Lowest level of a polyomino of 15 squares with repulsive, hard and free walls

· A · B C D
E F G H · ·
I J K L · ·
M N O · · ·

In the union of these 15 unit squares, a particle has the energy ∫|∇ψ|² + ∮αψ², so that ∂ψ/∂n + αψ = 0 on the boundary. Here α = 0 (free, or Neumann) along the right of HL; α = ∞ (hard, ψ = 0) along the right of O, the top of BCD and the right of D; and α = 0.5 on every other wall. Bound the lowest eigenvalue λ, in the continuum. Then bound the probabilities of some well-occupied squares.

Bounds, including those on probabilities, are rounded outwards (lower ones down, upper ones up). Gaps and the probabilities' ranges come from the printed bounds.

Along a straight run of squares, the energy per unit probability is at least the lowest level of an interval with the same length and end coefficients.

direction | runs | length | α at the ends | level ≥
along x | A | 1 | 0.5, 0.5 | 0.921
along x | BCD, MNO | 3 | 0.5, ∞ | 0.525
along x | EFGH, IJKL | 4 | 0, 0.5 | 0.072
along y | AFJN | 4 | 0.5, 0.5 | 0.185
along y | BHL | 3 | 0.5, ∞ | 0.525
along y | C, D | 1 | 0.5, ∞ | 3.373
along y | EIM, GKO | 3 | 0.5, 0.5 | 0.264

No square's two runs are cheaper than F's, so slicing gives λ ≥ 0.257.

From above, try a piecewise bilinear ψ with these corner values:

 ·  8  8  0  0  0  0
11 14 13  8  5  0  0
15 19 16 12  9  ·  ·
15 18 14  0  8  ·  ·
11 13  9  0  ·  ·  ·

Summed over A to O, ∫|∇ψ|² = (184 + 276 + 100 + 0 + 196 + 124 + 196 + 150 + 76 + 88 + 880 + 412 + 160 + 246 + 856)/6 = 1972/3 and ∫ψ² = (4252 + 516 + 100 + 0 + 7930 + 8710 + 5500 + 2676 + 10138 + 10144 + 4384 + 2068 + 7390 + 6684 + 1612)/36 = 18026/9. The integral of ψ² is 1480 where α = 0.5. So λ ≤ 6288/9013 ≤ 0.6977.

Hersch's method gives each shared edge its own number p, and adds p∫ψ² over that edge to the energy on one side and −p∫ψ² on the other, which changes nothing in total. Each square then separates into intervals with these Robin coefficients at their ends (α at walls), and λ is at least the lowest square's level. The table gives each interval's two coefficients and its ground state, with rounded constants and coordinates measured within the square, and adds up the exact levels, each rounded down.

square | x ends: ground state | y ends: ground state | level ≥
A | (0.5, 0.5): cos(0.960x − 0.48) | (−0.57, 0.5): cosh(0.603(1−y) + 1.2) | 0.921 − 0.364 = 0.557
B | (0.5, 1.68): cos(1.29x − 0.37) | (−1.34, ∞): sinh(1.05(1−y)) | 1.657 − 1.093 = 0.564
C | (−1.68, 1.8): sinh(1.68(1−x) + 1.7) | (0.5, ∞): sin(1.84(1−y)) | −2.809 + 3.373 = 0.564
D | (−1.8, ∞): sinh(1.68(1−x)) | (0.5, ∞): sin(1.84(1−y)) | −2.819 + 3.373 = 0.554
E | (0.5, −0.14): cos(0.508x − 0.78) | (−0.11, 0.5): cos(0.544y + 0.20) | 0.258 + 0.295 = 0.553
F | (0.14, 0.01): cos(0.380x − 0.35) | (−0.05, 0.57): cos(0.646y + 0.077) | 0.144 + 0.417 = 0.561
G | (−0.01, 0.21): cos(0.431x + 0.023) | (−0.05, 0.5): cos(0.607y + 0.082) | 0.185 + 0.368 = 0.553
H | (−0.21, 0): cosh(0.475(1−x)) | (−0.09, 1.34): sin(0.886(1−y) + 0.58) | −0.226 + 0.784 = 0.558
I | (0.5, −0.12): cos(0.532x − 0.75) | (0.17, 0.11): cos(0.522y − 0.31) | 0.283 + 0.272 = 0.555
J | (0.12, 0.18): cos(0.540x − 0.22) | (0.23, 0.05): cos(0.516y − 0.42) | 0.291 + 0.266 = 0.557
K | (−0.18, −0.03): cosh(0.469(1−x) − 0.064) | (0.95, 0.05): cos(0.880y − 0.82) | −0.220 + 0.774 = 0.554
L | (0.03, 0): cos(0.172(1−x)) | (0.5, 0.09): cos(0.726y − 0.60) | 0.029 + 0.527 = 0.556
M | (0.5, −0.07): cos(0.587x − 0.71) | (0.5, −0.17): cos(0.469y − 0.82) | 0.344 + 0.220 = 0.564
N | (0.07, 0.38): cos(0.643x − 0.11) | (0.5, −0.23): cos(0.377y − 0.92) | 0.412 + 0.142 = 0.554
O | (−0.38, ∞): sin(1.28(1−x)) | (0.5, −0.95): cosh(1.04y + 0.53) | 1.645 − 1.076 = 0.569

Hence λ ≥ 0.553, set by E and G. Subdividing tightens this. Each row below uses the optimal p on its grid for the lower bound, and Rayleigh–Ritz with piecewise biquadratic functions for the upper one. Graded parts grow as 1:3:5:… from both ends.

parts per side | numbers p | functions | lower | upper | gap/upper | time
1 | 19 | 71 | 0.557 | 0.634 | 12% | 7 ms
2 equal | 98 | 263 | 0.574 | 0.624 | 8.0% | 10 ms
4 graded | 436 | 1007 | 0.591 | 0.614 | 3.7% | 40 ms
8 graded | 1832 | 3935 | 0.6006 | 0.6098 | 1.5% | 0.2 s
16 graded | 7504 | 15551 | 0.6046 | 0.6084 | 0.62% | 0.9 s

Add a potential ±v where the ground state has probability P. As a trial state it gives λ(±v) ≤ λ ± vP, so with λ ≤ 0.6084, Hersch's lower bounds on λ(+v) and λ(−v) confine P.

place | v | λ(+v) ≥ | λ(−v) ≥ | proved range of P | best trial state
J | 0.5 | 0.6642 | 0.5334 | 11.1% to 15.0% | 13.1%
F | 0.5 | 0.6560 | 0.5403 | 9.5% to 13.7% | 11.6%
I | 0.5 | 0.6519 | 0.5400 | 8.7% to 13.7% | 11.2%
G | 0.5 | 0.6452 | 0.5504 | 7.3% to 11.6% | 9.3%